Sums of squares for the XXZ chain with second-neighbour Ising bonds

Each site n ∈ ℤ has a spin ½, with Pauli matrices Xₙ, Yₙ, Zₙ, and

H = Σₙ [XₙXₙ₊₁ + YₙYₙ₊₁ + 0.5 ZₙZₙ₊₁ + 1.5 ZₙZₙ₊₂].

Bound the ground-state energy per site, e, by writing H as a constant plus squares.

Bounds are rounded outwards (lower ones down, upper ones up), but values after ≈ are rounded to the nearest. Gaps come from the printed numbers.

Term by term, e ≥ −4. Anticommuting terms do better: (X₁X₂ + 1.5Z₁Z₃ + Y₂Y₃)² = 4.25, which leaves 0.5Z₁Z₂, so e ≥ −0.5 − √4.25 ≥ −2.562.

A square A†A has a nonnegative mean, and a Pauli string's lies in [−1, 1]. Write ≃ for equality once summed over translates.
A = 10 + 5X₁X₂ + 5Y₁Y₂ + 3Z₂Z₃ + 7Z₁Z₃ has A†A = 208 + 100X₁X₂ + 100Y₁Y₂ − 8Z₁Z₂ + 60Z₂Z₃ + 140Z₁Z₃ ≃ 208 + 100X₁X₂ + 100Y₁Y₂ + 52Z₁Z₂ + 140Z₁Z₃.
The summand of H is then ≃ 0.01 A†A − 2.08 − 0.02 Z₁Z₂ + 0.1 Z₁Z₃, so e ≥ −2.08 − 0.02 − 0.1 = −2.2.

A better choice:
B = 5 + 3Y₁Y₂ + 3X₂X₃ + 3Z₁Z₃ has B†B = 52 + 30Y₁Y₂ + 30X₂X₃ + 30Z₁Z₃ ≃ 52 + 30X₁X₂ + 30Y₁Y₂ + 30Z₁Z₃.
C = 7 + 3X₁X₂ + 3Y₁Y₂ + 2Z₂Z₃ + 5Z₁Z₃ has C†C = 96 + 42X₁X₂ + 42Y₁Y₂ + 2Z₁Z₂ + 28Z₂Z₃ + 70Z₁Z₃ ≃ 96 + 42X₁X₂ + 42Y₁Y₂ + 30Z₁Z₂ + 70Z₁Z₃.
The summand of H is then ≃ (1/100) B†B + (1/60) C†C − 53/25 + (1/30) Z₁Z₃, so e ≥ −53/25 − 1/30 = −323/150 ≈ −2.1533.

A better choice:
D = 10 + 4X₂X₃ + 4Y₂Y₃ − 5Z₂Z₃ + 4X₃X₄ + 4Y₃Y₄ − 5Z₃Z₄ + 5Z₁Z₃ − 4Z₂Z₄ + 5Z₃Z₅ has D†D = 280 − 50Z₁Z₂ + 120X₂X₃ + 120Y₂Y₃ − 92Z₂Z₃ + 120X₃X₄ + 120Y₃Y₄ − 92Z₃Z₄ − 50Z₄Z₅ + 100Z₁Z₃ + 32X₂X₄ + 32Y₂Y₄ − 30Z₂Z₄ + 100Z₃Z₅ − 50Z₁Z₄ − 50Z₂Z₅ + 50Z₁Z₅ − 40Z₁Z₂Z₃Z₄ − 40Z₂Z₃Z₄Z₅ ≃ 280 + 240X₁X₂ + 240Y₁Y₂ − 284Z₁Z₂ + 32X₁X₃ + 32Y₁Y₃ + 170Z₁Z₃ − 100Z₁Z₄ + 50Z₁Z₅ − 80Z₁Z₂Z₃Z₄.
E = 8 + 5Z₂Z₃ + 6Z₃Z₄ − 2X₁X₃ − 2Y₁Y₃ − Z₁Z₃ + 2Z₂Z₄ + 6Z₃Z₅ has E†E = 174 − 10Z₁Z₂ + 104Z₂Z₃ + 116Z₃Z₄ + 72Z₄Z₅ − 36X₁X₃ − 36Y₁Y₃ − 24Z₁Z₃ + 92Z₂Z₄ + 96Z₃Z₅ − 12Z₁Z₄ + 60Z₂Z₅ − 12Z₁Z₅ − 8X₁Z₂X₃Z₄ − 8Y₁Z₂Y₃Z₄ − 4Z₁Z₂Z₃Z₄ + 24Z₂Z₃Z₄Z₅ ≃ 174 + 282Z₁Z₂ − 36X₁X₃ − 36Y₁Y₃ + 164Z₁Z₃ + 48Z₁Z₄ − 12Z₁Z₅ − 8X₁Z₂X₃Z₄ − 8Y₁Z₂Y₃Z₄ + 20Z₁Z₂Z₃Z₄.
F = 8 + 5X₁X₂ + 5Y₁Y₂ − 6Z₁Z₂ + 4X₂X₃ + 4Y₂Y₃ − 5Z₂Z₃ + 2X₁X₃ + 2Y₁Y₃ + 5Z₂Z₄ has F†F = 240 + 156X₁X₂ + 156Y₁Y₂ − 146Z₁Z₂ + 124X₂X₃ + 124Y₂Y₃ − 112Z₂Z₃ − 50Z₃Z₄ + 72X₁X₃ + 72Y₁Y₃ + 52Z₁Z₃ + 80Z₂Z₄ − 60Z₁Z₄ + 20X₁Z₂X₃Z₄ + 20Y₁Z₂Y₃Z₄ ≃ 240 + 280X₁X₂ + 280Y₁Y₂ − 308Z₁Z₂ + 72X₁X₃ + 72Y₁Y₃ + 132Z₁Z₃ − 60Z₁Z₄ + 20X₁Z₂X₃Z₄ + 20Y₁Z₂Y₃Z₄.
The summand of H is then ≃ 0.00143 D†D + 0.00578 E†E + 0.00234 F†F − 1.96772 + 0.0016 X₁X₂ + 0.0016 Y₁Y₂ − 0.00312 Z₁Z₂ − 0.00616 X₁X₃ − 0.00616 Y₁Y₃ + 0.0001 Z₁Z₃ + 0.00596 Z₁Z₄ − 0.00214 Z₁Z₅ − 0.00056 X₁Z₂X₃Z₄ − 0.00056 Y₁Z₂Y₃Z₄ − 0.0012 Z₁Z₂Z₃Z₄, so e ≥ −1.99688, after subtracting the sizes of the leftover strings.

Matrix-product states of bond dimension χ give e ≤ −1.716 (χ = 2), −1.751 (χ = 4), −1.753 (χ = 8) and −1.754 (χ = 16 to 32). From its unrounded means, the best has ⟨D†D⟩ = 24.7, ⟨E†E⟩ = 20.53 and ⟨F†F⟩ = 27.5. With their weights these contribute 0.035 + 0.119 + 0.064 = 0.218 to its excess of about 0.243 over −1.99688, and the leftover strings the rest. The best product state found has −1.500, which puts the correlation energy at about 0.254. Gaps to −1.754 below are fractions of that.

A semidefinite program finds the best squares built from all strings, of limited length, in a window of sites, with leftover terms of H bounded by their size:

most factors | most sites spanned | window | strings | e ≥ | gap | time
1 | 1 | 4 | 13 | −3.521 | 696% | 0.02 s
1 | 1 | 12 | 37 | −3.521 | 696% | 0.02 s
2 | 2 | 4 | 40 | −2.138 | 151% | 0.03 s
2 | 2 | 10 | 112 | −1.917 | 64% | 0.06 s
2 | 3 | 6 | 100 | −1.897 | 56% | 0.06 s
3 | 3 | 4 | 112 | −2.138 | 151% | 0.05 s
3 | 3 | 6 | 208 | −1.850 | 38% | 0.2 s
2 | 3 | 10 | 184 | −1.871 | 46% | 0.2 s
3 | 3 | 8 | 304 | −1.839 | 33% | 0.8 s
3 | 3 | 12 | 496 | −1.823 | 27% | 5 s
3 | 4 | 6 | 397 | −1.842 | 35% | 0.8 s
4 | 4 | 6 | 640 | −1.842 | 35% | 3 s

So −1.823 ≤ e ≤ −1.754. The lower bound comes from the row (3, 3, 12), by a separate certificate that is not printed.

uncertified mean | best row's optimum | trial state
XₙXₙ₊₁ | −0.412 | −0.366
YₙYₙ₊₁ | −0.412 | −0.366
ZₙZₙ₊₁ | −0.170 | −0.157
ZₙZₙ₊₂ | −0.608 | −0.629
XₙXₙ₊₂ | 0.340 | 0.248
YₙYₙ₊₂ | 0.340 | 0.248
ZₙZₙ₊₃ | 0.048 | 0.029
ZₙZₙ₊₄ | 0.494 | 0.519
XₙZₙ₊₁Xₙ₊₂Zₙ₊₃ | −0.230 | −0.171